Gap of an XYZ ferromagnet at its factorizing field on the stack of kagome layers

Spins ½ sit on the stack of kagome layers (each site has 4 in-plane bonds and 2 interlayer bonds). H sums a term h over the bonds: P + 3Q on in-plane bonds and 2P + 6Q on interlayer bonds, where P projects on |↑↑⟩ − 3|↓↓⟩ and Q on the singlet. Bound the least nonzero level Δ in the limit of large tori.

All bounds are rounded outwards (lower ones down, upper ones up). The percentage width comes from the printed bounds.

In Pauli matrices, h = 1 − (9/10)XX′ − (3/5)YY′ − (1/2)ZZ′ − (1/5)(Z + Z′) on in-plane bonds and h = 2 − (9/5)XX′ − (6/5)YY′ − ZZ′ − (2/5)(Z + Z′) on interlayer bonds. The two uniform products of |↑⟩ ± (√3/3)|↓⟩ have zero energy, and overlap by 1/2 per site.

Upper bounds. Call one ground state's spin 0 and the orthogonal spin 1. Then h on in-plane bonds gives 01 the energy 9/5 and 11 the energy 2/5, with amplitude −6/5 for 01 ↔ 10 and −√3/5 for 01 ↔ 11; h on interlayer bonds gives 01 the energy 18/5 and 11 the energy 4/5, with amplitude −12/5 for 01 ↔ 10 and −2√3/5 for 01 ↔ 11. Waves of a few flips become orthogonal to both ground states on large tori. One flip spread evenly over all sites costs 4 × 3/5 + 2 × 6/5 = 24/5. The normalized uniform waves of one flip, two on in-plane bonds and two on interlayer bonds have the matrix [[24/5,−2√6/5,−4√3/5], [−2√6/5,116/5,0], [−4√3/5,0,112/5]], whose lowest level gives Δ ≤ 4.65. Bloch waves of all configurations within 1, 2, 3 moves of one flip (12, 80, 611 per cell, 0.2 s) give 4.65, 4.60, 4.59, and 98.0% of the best one's weight is on single flips. Allowing up to 4 moves gains nothing in the first 3 digits.

Lower bounds come from H² ≥ γH. In H², products of disjoint bonds are ≥ 0, and adjacent ones obey {h,h′} ≥ −c(h + h′), with c set by the worse parity sector of three spins:
in-plane then in-plane, on ↓↑↑, ↑↓↑, ↑↑↓, ↓↓↓: h + h′ = [[16,−15,0,−3], [−15,30,−15,0], [0,−15,16,−3], [−3,0,−3,18]]/10, {h,h′} = [[15,−120,117,−36], [−120,225,−120,45], [117,−120,15,−36], [−36,45,−36,81]]/50, c = 51/40
in-plane then interlayer, on ↓↑↑, ↑↓↑, ↑↑↓, ↓↓↓: h + h′ = [[17,−15,0,−6], [−15,45,−30,0], [0,−30,31,−3], [−6,0,−3,27]]/10, {h,h′} = [[15,−120,117,−36], [−120,225,−120,45], [117,−120,15,−36], [−36,45,−36,81]]/25, c = 1.8073 ≤ 1.808
interlayer then interlayer, on ↓↑↑, ↑↓↑, ↑↑↓, ↓↓↓: h + h′ = [[16,−15,0,−3], [−15,30,−15,0], [0,−15,16,−3], [−3,0,−3,18]]/5, {h,h′} = [[30,−240,234,−72], [−240,450,−240,90], [234,−240,30,−72], [−72,90,−72,162]]/25, c = 51/20
Also h ≤ h² ≤ 3h on in-plane bonds and 2h ≤ h² ≤ 6h on interlayer bonds. So the weakest bonds, the interlayer ones, are left with γ = 2 − 8 × 1.808 − 2 × 2.55 ≈ −18, which proves nothing.

Knabe's argument squares the star of bonds at each site, which counts each adjacent pair once and each h² twice. The star of 6 has gap ≥ 0.9. Then the weakest bonds, the interlayer ones, are left with γ = 0.9 + 0.9 − 6 ≈ −4.2, which proves nothing.
The triangles of bonds have gap 6/5. Square each instead, correct the count of h², and pay c for the adjacent pairs left over. Then the weakest bonds, the interlayer ones, are left with γ = 2 − 8 × 1.808 − 2 × 2.55 ≈ −18, which proves nothing.

A semidefinite program instead splits H² − γH, sharing out its nearby products and each P and Q among clusters so that every cluster's operator is ≥ 0:
clusters added | shapes so far | unknown weights | Δ ≥ | seconds
three connected sites | 4 | 10 | fails (≈ −10) | 0.02
a site with its neighbours and all their mutual bonds | 5 | 24 | 0.673 | 0.1
loops of 3, 4 and 6 sites | 7 | 36 | 1.09 | 0.2
all connected sets of 4 | 19 | 122 | 1.11 | 0.4
two loops with a common bond, up to 7 sites | 24 | 203 | 2.49 | 0.8
Without the products of disjoint bonds, the last row would give 0.473.

So 2.49 ≤ Δ ≤ 4.59, a width of 46% of the upper bound.